Extended Bose–Hubbard model on the triangular bilayer at fixed chemical potential: moment bootstrap

Each site of the infinite triangular bilayer (one layer directly above the other) holds any number of bosons, n = b†b. A site has 6 in-plane bonds and 1 interlayer bond.
H = −Σ_in-plane (b_i†b_j + h.c.) − Σ_interlayer (b_i†b_j + h.c.) + (3/2) Σ_in-plane n_i n_j + (3/2) Σ_interlayer n_i n_j + 10 Σ n_i(n_i − 1) − 17 Σ n_i.
Bound e, the lowest energy per site over all particle numbers.

Bounds and proved ranges are rounded outwards (lower ends down, upper ends up). Gaps come from the rounded bounds.

For a first lower bound, dropping (b_i − b_j)†(b_i − b_j) ≥ 0 and n_i n_j ≥ 0 from every bond leaves 10n(n − 1) − 24n on each site. For n = 0, 1, 2, … this convex function starts 0, −24, −28, −12, 24, so e ≥ −28.

Trial states give the upper bounds −13.31 from a mean-field product with ⟨n⟩ = 1.01 and |⟨b⟩| = 0.82; −13.41 from a product of clusters of 4 sites.

The bootstrap works with the moments of a large periodic lattice's ground state, which stays a ground state when averaged over the space group, complex conjugation and the global phase. Let 1 be a neighbour of site 0 across an in-plane bond and 2 be a neighbour across an interlayer bond, and average over the choices. Then
e = −17⟨n⟩ + 10⟨b†²b²⟩ − 6⟨b₀†b₁⟩ − ⟨b₀†b₂⟩ + (9/2)⟨n₀n₁⟩ + ¾⟨n₀n₂⟩.
Minimizing this under constraints that the ground state obeys gives a lower bound. For any operators O, the matrix ⟨O†O′⟩ is positive (positivity), and ⟨[H, O]⟩ = 0 (stationarity). As no O can lower the energy, the matrix G(O, O′) = ½⟨O†[H, O′] + O′†[H, O]⟩ is positive too (stability). For example,
G(b, b) = 17⟨n⟩ − 20⟨b†²b²⟩ + 6⟨b₀†b₁⟩ + ⟨b₀†b₂⟩ − 9⟨n₀n₁⟩ − (3/2)⟨n₀n₂⟩
G(b†, b†) = −17 + (67/2)⟨n⟩ + 20⟨b†²b²⟩ − 6⟨b₀†b₁⟩ − ⟨b₀†b₂⟩ + 9⟨n₀n₁⟩ + (3/2)⟨n₀n₂⟩
G(n, n) = 6⟨b₀†b₁⟩ + ⟨b₀†b₂⟩
G(b², b²) = 14⟨b†²b²⟩ − 40⟨b†³b³⟩ + 12⟨b₀†²b₀b₁⟩ + 2⟨b₀†²b₀b₂⟩ − 18⟨b₀†²b₁†b₀²b₁⟩ − 3⟨b₀†²b₂†b₀²b₂⟩
G(b†b², b†b²) = −3⟨b†²b²⟩ − 43⟨b†³b³⟩ − 20⟨b†⁴b⁴⟩ + 12⟨b₀†²b₀b₁⟩ + 2⟨b₀†²b₀b₂⟩ − 9⟨b₀†²b₁†b₀²b₁⟩ − (3/2)⟨b₀†²b₂†b₀²b₂⟩ + 6⟨b₀†³b₀²b₁⟩ + ⟨b₀†³b₀²b₂⟩ − 9⟨b₀†³b₁†b₀³b₁⟩ − (3/2)⟨b₀†³b₂†b₀³b₂⟩
G(b†², b†²) = −28 + 226⟨n⟩ + 226⟨b†²b²⟩ + 40⟨b†³b³⟩ − 24⟨b₀†b₁⟩ − 4⟨b₀†b₂⟩ + 72⟨n₀n₁⟩ + 12⟨n₀n₂⟩ − 12⟨b₀†²b₀b₁⟩ − 2⟨b₀†²b₀b₂⟩ + 18⟨b₀†²b₁†b₀²b₁⟩ + 3⟨b₀†²b₂†b₀²b₂⟩
G(b, b†b²) = −3⟨b†²b²⟩ − 20⟨b†³b³⟩ + 6⟨b₀†²b₀b₁⟩ + ⟨b₀†²b₀b₂⟩ − 9⟨b₀†²b₁†b₀²b₁⟩ − (3/2)⟨b₀†²b₂†b₀²b₂⟩

The first rung is positivity for the operators 1, b₀², b₀³, and b, b† and n on site 0 and its 7 neighbours. Later rungs add stationarity and stability, which grow with the moments in use, and these groups of operators with their adjoints (not counting any that the first rung has):
hops (14 operators): b_i†b_j, n_j on bonds at site 0
far (36 operators): b within two steps
cubics (72 operators): b_i, n_i b_i, n_i b_j, b_i†b_j² on the hops' bonds
pairs (29 operators): b_i², b_i b_j there
quartics (43 operators): b_i†²b_i², b_i†²b_i b_j, n_i n_j there
integers: ⟨O†(n₀ − m)(n₀ − m − 1)O′⟩ is positive, for m = 0…3 and O of degree 2 or less
Each dual certificate is checked in interval arithmetic. Its residual is controlled by a priori bounds ⟨b†ᵏbᵏ⟩ ≤ 2.2, 2.7, 2.2, 1.5, … for k = 1, 2, …, which follow from G(bᵏ, bᵏ) ≥ 0.

Each row keeps the earlier constraints. Where there was a choice, the first column shows the gap that each candidate would leave, and the best was taken. Gaps to −13.41 are relative to the size of the best trial state's hopping energy, which is 4.75.
gap if added | added | moments | largest matrix | e ≥ | gap | seconds (other candidates excluded)
– | first rung | 13 | 9 | −18.96 | 117% | 0.02
– | stationarity and stability | 40 | 9 | −18.96 | 117% | 0.02
hops 28%, far 117%, cubics 36%, pairs 117%, quartics 113%, integers 111% | hops | 181 | 23 | −14.76 | 28% | 0.1
far 28%, cubics 19%, pairs 23%, quartics 17%, integers 28% | quartics | 414 | 66 | −14.24 | 17% | 0.4
far 17%, cubics 15%, pairs 17%, integers 16% | cubics | 1274 | 66 | −14.12 | 15% | 5
far 12%, pairs 15%, integers 15% | far | 1896 | 66 | −13.99 | 12% | 16
pairs 12%, integers 12% | integers | 1896 | 66 | −13.97 | 12% | 13
– | pairs | 1897 | 66 | −13.97 | 12% | 18
The last rung has 82 stationarity equations. Its gap is 23% without stability, 18% without hops, 16% without cubics, 15% without far, 14% without quartics and still 12% without any one of integers, pairs or stationarity.

Some optimal moments of the first and last rungs follow. They are uncertified, and quantities at an optimum use their unrounded values. Extremizing a moment on the last rung, with the energy held below the best trial state's, proves a range for it. A dash marks a first-rung moment that isn't in e, or a range that wasn't calculated.
moment | first rung | last rung | proved range
⟨n⟩ | 1.11 | 1.02 | 0.91 to 1.12
⟨b†²b²⟩ | 0.13 | 0.32 | 0.13 to 0.48
⟨b₀†b₁⟩ | 1.11 | 0.72 | 0.43 to 0.84
⟨b₀†b₂⟩ | 1.115 | 0.718 | –
⟨n₀n₁⟩ | 1.243 | 0.998 | –
⟨b†³b³⟩ | – | 0.030 | –
At the last optimum, G(b, b†b²)² ≤ G(b, b) G(b†b², b†b²) reads 1.24² ≤ 5.51 × 1.53. The bounds leave open whether the density is exactly 1. In all, −13.97 ≤ e ≤ −13.41. Fitted to the last rung's moments, the operator A ≈ b₀ + 1.59n₀b₀ − 0.32 Σ_in-plane b_j − 0.24 Σ_interlayer b_j + 0.051n₀ Σ_in-plane b_j + 0.078n₀ Σ_interlayer b_j − 0.088 Σ_in-plane n_j b_j + 0.18 Σ_interlayer n_j b_j has ⟨A†A⟩ = 0.0028 before rounding, against 1.0 for its first term alone, so its square is a nearly tight constraint.

With stationarity, stability, hops, quartics and cubics added, at other chemical potentials:
coefficient of Σ n | e ≥ | trial state's e | ⟨n⟩
−7 | −5.53 | −4.94 | 0.54 to 0.82
−12 | −9.44 | −8.75 | 0.71 to 1.00
−22 | −19.61 | −18.85 | 1.02 to 1.31
−27 | −25.93 | −25.09 | 1.19 to 1.48